Zero-point isotope shift between ²³Na¹⁶O and ²³Na¹⁸O

The ²Π state of ²³Na¹⁶O, not rotating and with electron spin ignored, is modelled in cm⁻¹ on the whole line by

H = −3.02037 d²/dx² + V, V = 20230y² − 3500y³ + 3600y⁴ − 400y⁵, y = 1 − e⁻ˣ < 1.

Here x = 1.3(r − 2.045) for a bond length r in Å, and the reduced mass 9.43241 u gives the kinetic coefficient K = 3.02037. V was fitted to CCSD(T)/def2-TZVPP energies from 1.76 to 2.59 Å (rms error 7 cm⁻¹ about its unrounded minimum) and made to keep a single well outside that range; the rounded numbers define H.

For ²³Na¹⁸O (reduced mass 10.0953 u) V is the same and K = 2.82205. With E(K) the lowest eigenvalue, bound Δ = E(3.02037) − E(2.82205), and the rms spread of r in ²³Na¹⁶O. All claims are about this model, not about experiment.

Bounds, including derived ones and any figure marked "at least", are rounded outwards (lower ones down, upper ones up). Percentages of Δ come from the printed bounds, and ⟨V⟩ is the printed upper bound less the kinetic energy.

Sturm's theorem gives V ≥ 19344(y − 0.00024)² − 0.03, a Morse curve, so at each K used below

E(K) ≥ 0.99976√(19344K) − K/4 − 0.03.

This is 240.87 for ²³Na¹⁶O and 232.85 for ²³Na¹⁸O. The state exp(−px − be⁻ˣ) has kinetic energy Kp/2. For ²³Na¹⁶O, p = 81.47 and b = 82.1 give 123.0348 and ⟨V⟩ ≈ 123.6173, so E ≤ 246.6521, with energy variance 18.88. For ²³Na¹⁸O, p = 84.37 and b = 85 give 119.0482 and ⟨V⟩ ≈ 119.3862, so E ≤ 238.4344, with energy variance 16.79. From V ≥ 19300y², the next levels are at least 717.5 and 693.7. Temple's inequality subtracts 18.88/470.85 and 16.79/455.27, leaving the lower bounds 246.6119 and 238.3974.

Subtracting gives 2 ≤ Δ ≤ 14 with the Morse bound. But H is linear in K, so E(K) is concave, and the slope Δ/0.19832 lies between those of chords reaching a distance h further out on either side, to fictitious masses. Errors in E are then multiplied by 0.19832/h, while curvature costs more as h grows. With h = 1, the Morse formula gives E(4.02037) ≥ 277.77 and E(1.82205) ≥ 187.2, so

(277.77 − 246.6521)/1 ≤ Δ/0.19832 ≤ (238.4344 − 187.2)/1, or 6.1 ≤ Δ ≤ 10.2.

The table repeats this with three grades of bound on E, each also calculated at the fictitious masses. The last multiplies the trial state by a sextic in y (5 ms per mass), which gives [246.6401970, 246.6401971] and [238.4232224, 238.4232225] for the two real ones.

Δ from | Morse | Temple | Temple, 7 functions
subtraction | [2, 14] | [8.177, 8.255] | [8.2169745, 8.2169747]
h = 1 | [6.1, 10.2] | [7.4, 9.3] | [7.4, 9.3]
h = 0.4 | [4.7, 11.3] | [7.80, 8.70] | [7.82, 8.69]
h = 0.1 | [−4, 20] | [7.93, 8.51] | [8.01, 8.44]
h = 0.03 | [−31, 46] | [7.79, 8.63] | [8.05, 8.39]
h = 0.006 | [−184, 193] | [6.7, 9.7] | [8.07, 8.37]

With the Morse bound, chords at h = 1 narrow the width from 146% of Δ to 50%. With Temple's, subtraction (0.95% of Δ) beats the best chords (7.1%, at h = 0.1). With 7 functions, subtraction (2.4×10⁻⁶% of Δ) beats the best chords (3.7%, at h = 0.006). The table's best ends give 8.2169745 ≤ Δ ≤ 8.2169747 cm⁻¹. The harmonic rule √20230·(√3.02037 − √2.82205) = 8.2531 is too high by at least 0.036; less the Morse term 0.19832/4 it is 8.2035, too low by at least 0.013.

The slope dE/dK is ⟨−d²/dx²⟩. Chords to K = 3.02037 ± 0.003, with 11 functions, put it between 40.728 and 40.7484, so Heisenberg's inequality gives Var x ≥ 1/(4·40.7484). In the other direction, the sum rule Σₙ(Eₙ − E₀)|x₀ₙ|² = 3.02037 gives Var x ≤ 3.02037/(E₁ − E₀). From V ≥ 19400(y − 0.001)² − 1, E₂ ≥ 1189, and Lehmann's method with 10 functions proves E₁ − E₀ ≥ 488.045. Dividing by the scale 1.3 Å⁻¹, the rms spread of r in ²³Na¹⁶O lies in [6.025, 6.052] pm. A grid solution has 6.039 pm, with 0.84% of the sum rule beyond n = 1 (both uncertified). The harmonic value 6.0125 pm is too low by at least 0.012 pm.

Gaps and ratios use the printed bounds unless stated. Intermediate decimals and uncertified values are each rounded from full precision.